Bound states of a waveguide junction with three leads

· · · · · A · · ·
· · · · B C · D E
· · ↑ · · F G H ·
· · I J K L · · ·
· · · · M · · · ·
· N O P Q R · · ·
← S · · T · · · ·
· · · · U → · · ·

The lettered columns are 2, 2, 2, 2, 3, 3, 2 and 3 wide, and the rows, from the top, 2, 3, 2, 3, 3, 2, 2 and 3 high. Each arrow continues its row or column to infinity. With hard walls, bound the eigenvalues λₙ of −∇² below the continuum.

Bounds are rounded outwards (lower ones down, upper ones up). Gaps and binding energies come from the printed numbers.

The leads are 2 and 3 wide, so the continuum's edge is π²/9 = 1.096623. Hersch's method gives each shared border its own number p, and adds p∫ψ² over that border to the energy on one side and −p∫ψ² on the other, which changes nothing in total. Each piece then separates into intervals with these Robin coefficients at their ends (∞ at walls), and λ₁ is at least the lowest piece's level. The table gives each interval's two coefficients and its ground state, with rounded constants and coordinates measured within the piece, and adds up the exact levels, each rounded down.

piece | x ends: ground state | y ends: ground state | level ≥
A | (∞, ∞): sin(πx/3) | (−0.7, ∞): sinh(0.570(2−y)) | 1.096 − 0.326 = 0.770
B | (∞, −0.7): sinh(0.570x) | (∞, ∞): sin(πy/3) | −0.326 + 1.096 = 0.770
C | (0.7, ∞): sin(0.770(3−x)) | (0, 0.7): cos(0.364y) | 0.592 + 0.132 = 0.724
D | (∞, 0.6): sin(1.05x) | (−0.6, ∞): sinh(0.560(3−y)) | 1.093 − 0.314 = 0.779
E | (−0.6, ∞): sinh(0.560(3−x)) | (∞, ∞): sin(πy/3) | −0.314 + 1.096 = 0.782
F | (∞, 1.3): sin(0.854x) | (0, 0): 1 | 0.728
G | (−1.3, 0.7): cosh(1.30(3−x) + 0.60) | (∞, ∞): sin(πy/2) | −1.691 + 2.467 = 0.776
H | (−0.7, ∞): sinh(0.570(2−x)) | (∞, 0.6): sin(1.05y) | −0.326 + 1.093 = 0.767
I | (∞, −0.5): x | (∞, 1.32): sin(0.856y) | 0.731
J | (0.5, −0.6): cosh(0.610x + 1.2) | (∞, ∞): sin(πy/3) | −0.373 + 1.096 = 0.723
K | (0.6, −0.3): sinh(0.158x + 0.27) | (1.3, ∞): sin(0.854(3−y)) | −0.026 + 0.728 = 0.702
L | (0.3, ∞): sin(0.665(3−x)) | (∞, 0): sin(πy/6) | 0.442 + 0.274 = 0.716
M | (∞, ∞): sin(πx/2) | (0.5, −1.3): cosh(1.30y + 0.41) | 2.467 − 1.692 = 0.775
N | (∞, −0.8): sinh(0.713x) | (0.9, ∞): sin(1.12(2−y)) | −0.508 + 1.261 = 0.753
O | (0.8, −1.3): cosh(1.30x + 0.71) | (∞, ∞): sin(πy/2) | −1.699 + 2.467 = 0.768
P | (1.3, −1.3): exp(1.3x) | (∞, ∞): sin(πy/2) | −1.690 + 2.467 = 0.777
Q | (1.3, 1.3): cos(0.943x − 0.94) | (1.3, −0.5): sinh(0.407y + 0.32) | 0.889 − 0.166 = 0.723
R | (−1.3, ∞): sinh(1.30(3−x)) | (∞, ∞): sin(πy/2) | −1.688 + 2.467 = 0.779
S | (1.32, ∞): sin(1.20(2−x)) | (∞, −0.9): sinh(0.839y) | 1.443 − 0.705 = 0.738
T | (∞, ∞): sin(πx/2) | (0.6, −1.3): cosh(1.31y + 0.50) | 2.467 − 1.704 = 0.763
U | (∞, 0.61): sin(1.05x) | (∞, −0.6): sinh(0.560y) | 1.099 − 0.314 = 0.785

The leads at I and S, with p = −1.32, have π²/4 − 1.32² ≥ 0.725 and the lead at U, with p = −0.61, has π²/9 − 0.61² ≥ 0.724. So λ₁ ≥ 0.702.

Cutting off a lead 1.5 widths down with a Robin wall of coefficient κ leaves a tail that costs at least its threshold minus κ². So λₙ is at least the smaller of that and the cut region's n-th level, which finite elements bound by Lehmann–Goerisch. The same functions, with tails that decay at the rate κ, give upper bounds. Binding is the edge minus the upper bound.

n | widest lead's κ | lower | upper | binding/edge | gap/binding
1 | 0.483 | 0.863177 | 0.863224 | 21.3% | 0.020%
2 | 0.296 | 1.00891 | 1.00896 | 7.99% | 0.057%

Neumann cuts at the arrows' tails (Robin ones in narrower leads) leave level 3 at or above 1.264, so exactly two levels lie below the edge. The maps give the trial probabilities in percent (uncertified), with the sign of ψ, or ± where both signs matter.

n = 1, with under 1% in the leads:
 ·  ·  ·  ·  3  ·  ·  ·
 ·  ·  ·  5 40  · <1 <1
 ·  ·  ·  · 25  1 <1  ·
 · <1  1  7 18  ·  ·  ·
 ·  ·  · <1  ·  ·  ·  ·
<1 <1 <1 <1 <1  ·  ·  ·
<1  ·  · <1  ·  ·  ·  ·
 ·  ·  · <1  ·  ·  ·  ·

n = 2, with under 1% in the leads:
  ·   ·   ·   ·  −3   ·   ·   ·
  ·   ·   ·  −4 −26   ·  <1  <1
  ·   ·   ·   ·  ±2  <1  <1   ·
  ·  +2 +10 +28 +24   ·   ·   ·
  ·   ·   ·  +1   ·   ·   ·   ·
 <1  <1  <1  <1  <1   ·   ·   ·
 <1   ·   ·  <1   ·   ·   ·   ·
  ·   ·   ·  <1   ·   ·   ·   ·